Lowest level of a polyomino of 15 squares with free and repulsive walls

· · · A B ·
· C D E F ·
G H I J K L
M · N O · ·

In the union of these 15 unit squares, a particle has the energy ∫|∇ψ|² + ∮αψ², so that ∂ψ/∂n + αψ = 0 on the boundary. Here α = 2 along the top of G, the right of O and the left of A; and α = 0 (free, or Neumann) on every other wall. Bound the lowest eigenvalue λ, in the continuum. Which shared edges matter most to the lower bound?

Bounds are rounded outwards (lower ones down, upper ones up). Gaps and losses come from the printed bounds.

A constant ψ gives λ ≤ (2×3)/15 = 2/5. Along a straight run of squares, the energy per unit probability is at least the lowest level of an interval with the same length and end coefficients.

direction | runs | length | α at the ends | level ≥
along x | AB, NO | 2 | 0, 2 | 0.399
along x | CDEF | 4 | 0, 0 | 0
along x | GHIJKL | 6 | 0, 0 | 0
along x | M | 1 | 0, 0 | 0
along y | AEJO | 4 | 0, 0 | 0
along y | BFK, DIN | 3 | 0, 0 | 0
along y | CH | 2 | 0, 0 | 0
along y | GM | 2 | 0, 2 | 0.399
along y | L | 1 | 0, 0 | 0

No square's two runs are cheaper than C's, so slicing gives only λ ≥ 0.

From above, try a piecewise bilinear ψ with these corner values:

 ·  ·  ·  4 12 14  ·
 · 11 11  8 12 14  ·
 3  7 11 12 13 15 17
 9  9 11 11  9 16 17
10 10 12 10  3  ·  ·

Summed over A to O, ∫|∇ψ|² = (256 + 24 + 64 + 46 + 84 + 30 + 136 + 64 + 4 + 48 + 160 + 16 + 6 + 10 + 220)/6 = 584/3 and ∫ψ² = (3040 + 6096 + 3628 + 3988 + 4596 + 6576 + 1828 + 3280 + 4558 + 4578 + 6394 + 9514 + 3252 + 4360 + 2554)/36 = 34121/18. The integral of ψ² is 308/3 where α = 2. So λ ≤ 7200/34121 ≤ 0.2111.

Hersch's method gives each shared edge its own number p, and adds p∫ψ² over that edge to the energy on one side and −p∫ψ² on the other, which changes nothing in total. Each square then separates into intervals with these Robin coefficients at their ends (α at walls), and λ is at least the lowest square's level. The table gives each interval's two coefficients and its ground state, with rounded constants and coordinates measured within the square, and adds up the exact levels, each rounded down.

square | x ends: ground state | y ends: ground state | level ≥
A | (2, −0.28): sin(0.851x + 0.40) | (−0.48, 0): cosh(0.753(1−y)) | 0.723 − 0.568 = 0.155
B | (0.28, 0): cos(0.506(1−x)) | (−0.1, 0): cosh(0.322(1−y)) | 0.255 − 0.104 = 0.151
C | (0, −0.05): cosh(0.225x) | (0.22, 0): cos(0.453(1−y)) | −0.051 + 0.204 = 0.153
D | (0.05, 0.07): cos(0.345x − 0.14) | (0.03, 0): cos(0.172(1−y)) | 0.118 + 0.029 = 0.147
E | (−0.07, −0.17): cosh(0.498x − 0.14) | (−0.01, 0.48): cos(0.633y + 0.016) | −0.248 + 0.400 = 0.152
F | (0.17, 0): cos(0.401(1−x)) | (−0.1, 0.1): exp(−0.1y) | 0.160 − 0.010 = 0.150
G | (0, −0.62): cosh(0.879x) | (−0.16, 2): sin(0.958(1−y) + 0.45) | −0.772 + 0.918 = 0.146
H | (0.62, −0.1): cos(0.624x − 0.78) | (0, −0.22): cosh(0.487y) | 0.388 − 0.238 = 0.150
I | (0.1, 0.05): cos(0.384x − 0.25) | (0.04, −0.03): cos(0.0937y − 0.40) | 0.147 + 0.008 = 0.155
J | (−0.05, −0.26): cosh(0.575x − 0.087) | (0.56, 0.01): cos(0.694y − 0.68) | −0.331 + 0.481 = 0.150
K | (0.26, −0.16): cos(0.238x − 0.83) | (0, 0.1): cos(0.311y) | 0.056 + 0.096 = 0.152
L | (0.16, 0): cos(0.390(1−x)) | (0, 0): 1 | 0.151
M | (0, 0): 1 | (0, 0.16): cos(0.390y) | 0.151
N | (0, 0.21): cos(0.443x) | (0, −0.04): cosh(0.201y) | 0.196 − 0.041 = 0.155
O | (−0.21, 2): sin(0.916(1−x) + 0.43) | (0, −0.56): cosh(0.826y) | 0.838 − 0.682 = 0.156

Hence λ ≥ 0.146, set by G. Subdividing tightens this. Each row below uses the optimal p on its grid for the lower bound, and Rayleigh–Ritz with piecewise biquadratic functions for the upper one. Graded parts grow as 1:3:5:… from both ends.

parts per side | numbers p | functions | lower | upper | gap/upper | time
1 | 19 | 83 | 0.152 | 0.183 | 17% | 7 ms
2 equal | 98 | 285 | 0.164 | 0.179 | 8.4% | 20 ms
4 graded | 436 | 1049 | 0.1724 | 0.1764 | 2.3% | 40 ms
8 graded | 1832 | 4017 | 0.1749 | 0.1760 | 0.63% | 0.1 s
16 graded | 7504 | 15713 | 0.17564 | 0.17592 | 0.16% | 0.6 s

The undivided squares give 0.1525 with optimal p. Here one edge at a time is held at p = 0, a plain Neumann cut, and the others are re-optimized.

edge | size of its best p | λ ≥ | loss
G–M or K–L | 0.16 | 0 | 0.1525
G–H | 0.62 | 0.1130 | 0.0395
J–O | 0.56 | 0.1284 | 0.0241
A–E | 0.49 | 0.1339 | 0.0186
J–K | 0.26 | 0.1377 | 0.0148
A–B | 0.28 | 0.1405 | 0.0120
C–H | 0.22 | 0.1454 | 0.0071
N–O | 0.21 | 0.1468 | 0.0057
E–F | 0.18 | 0.1487 | 0.0038
F–K | 0.10 | 0.1497 | 0.0028
B–F | 0.10 | 0.1505 | 0.0020
H–I | 0.10 | 0.1512 | 0.0013
D–E | 0.07 | 0.1518 | 0.0007
C–D | 0.05 | 0.1521 | 0.0004

No other edge costs more than the last row.